Cutting an open chain of 11 sites into fragments: lower bounds in the Hubbard model

The 11 sites have one orbital each, and the 10 bonds are 1–2–…–11. The Hamiltonian is H = −Σ tᵢⱼhᵢⱼ + U Σ nᵢ↑nᵢ↓, where hᵢⱼ = Σσ (c†ᵢσ cⱼσ + h.c.) hops along a bond. The hopping tᵢⱼ is 0.3 on 3–4 and 8–9, and 1 on the other bonds, with U = 6.

We bound E₀, the lowest energy of this finite lattice model with nine electrons, using interacting pieces of at most four sites.

Bounds are rounded outwards (lower ones down, upper ones up, after a tiny safety margin that can shift even round values). Gaps and percentages come from the printed numbers.

From above, the best determinant found gives −4.329 and a Lanczos vector of spin 1/2 over 152,460 determinants gives E₀ ≤ −5.854, with a hopping energy of −8.01. For a lower bound, put xᵢ = nᵢ − 1 and qᵢ = xᵢ²/2. Since Σxᵢ = −2, the on-site terms equal 6Σqᵢ − 6, and any multiple μ(Σxᵢ + 2) can be subtracted. If H is cut into pieces, E₀ is at least the sum of their lowest eigenvalues, each taken over all electron numbers N and spins S (Anderson's bound).

Start with the bonds. Each term is shared equally among those of the 10 pieces that contain it. Here μ = −3. Like pieces share a row.

piece | how many | N, S | energy ≥
−h₁₂ + 6q₁ + 3q₂ + 3x₁ + (3/2)x₂ | 2 | 1, 1/2 | −1.001
−h₂₃ + 3(q₂ + q₃) + (3/2)(x₂ + x₃) | 6 | 1, 1/2 or 2, 0 | −1.001
−0.3h₃₄ + 3(q₃ + q₄) + 1.5(x₃ + x₄) | 2 | 1, 1/2 | −0.301

So E₀ ≥ −2×1.001 − 6×1.001 − 2×0.301 = −8.610.

The next table tunes the shares, then adds a free-electron piece that spans the whole graph (its minimum is −Σ|one-electron levels|), and then lets overlapping pieces trade terms Sᵢ·Sⱼ, xᵢxⱼ and longer hops that cancel in the sum. Each entry has its own tuned μ. A piece that lies inside a larger one is dropped.

pieces | how many | sites in each | equal | tuned | free piece | trades | gap/hopping energy | seconds
bonds | 10 | 2 | −8.475 | −8.024 | −7.919 | −7.919 | 26% | 0.3
stars (a site and its neighbours) | 9 | 3 | −7.389 | −6.435 | −6.435 | −6.425 | 7.1% | 0.8
connected sets of four | 8 | 4 | −7.111 | −6.129 | −6.129 | −6.119 | 3.3% | 1.3

For the connected sets of four, the three steps remove 78%, 0% and 1% of the equal shares' gap.

Here is a whole certificate on the connected sets of four, with the shares from the column “tuned” rounded. Here μ = −2.05, which leaves a constant of −1.9. Two pieces are left with no terms. Copies are images under the symmetry (1↔11, 2↔10, 3↔9, 4↔8, 5↔7). A piece's slack is its mean in the symmetry-averaged trial state less its bound.

piece | copies | N, S | energy ≥ | slack
−(h₁₂ + h₂₃) − 0.2h₃₄ + 6(q₁ + q₂) + 5.7q₃ + 0.6q₄ + 2.05(x₁ + x₂) + 1.95x₃ + 0.15x₄ | 2 | 3, 1/2 | −0.999 | 0.059
−0.1h₃₄ − 0.4h₄₅ − 0.2h₅₆ + 0.3q₃ + 2.35q₄ + 1.75q₅ + 0.5q₆ + 0.1x₃ + 0.8x₄ + 0.6x₅ + 0.15x₆ | 2 | 3, 1/2 | −0.372 | 0.044
−0.6h₄₅ − 0.55h₅₆ − 0.25h₆₇ + 3.05q₄ + 3.75q₅ + 2.5q₆ + 0.5q₇ + 1.1x₄ + 1.3x₅ + 0.875x₆ + 0.15x₇ | 2 | 3, 1/2 | −0.752 | 0.042

So E₀ ≥ −1.9 − 2×0.999 − 2×0.372 − 2×0.752 = −6.146. The slacks of all copies add up to 0.290, which is this certificate's gap up to rounding, and 41% of that lies in the piece on {1, 2, 3, 4} and its image. The best entry in the table of all the cuts gives −6.119 ≤ E₀ ≤ −5.854.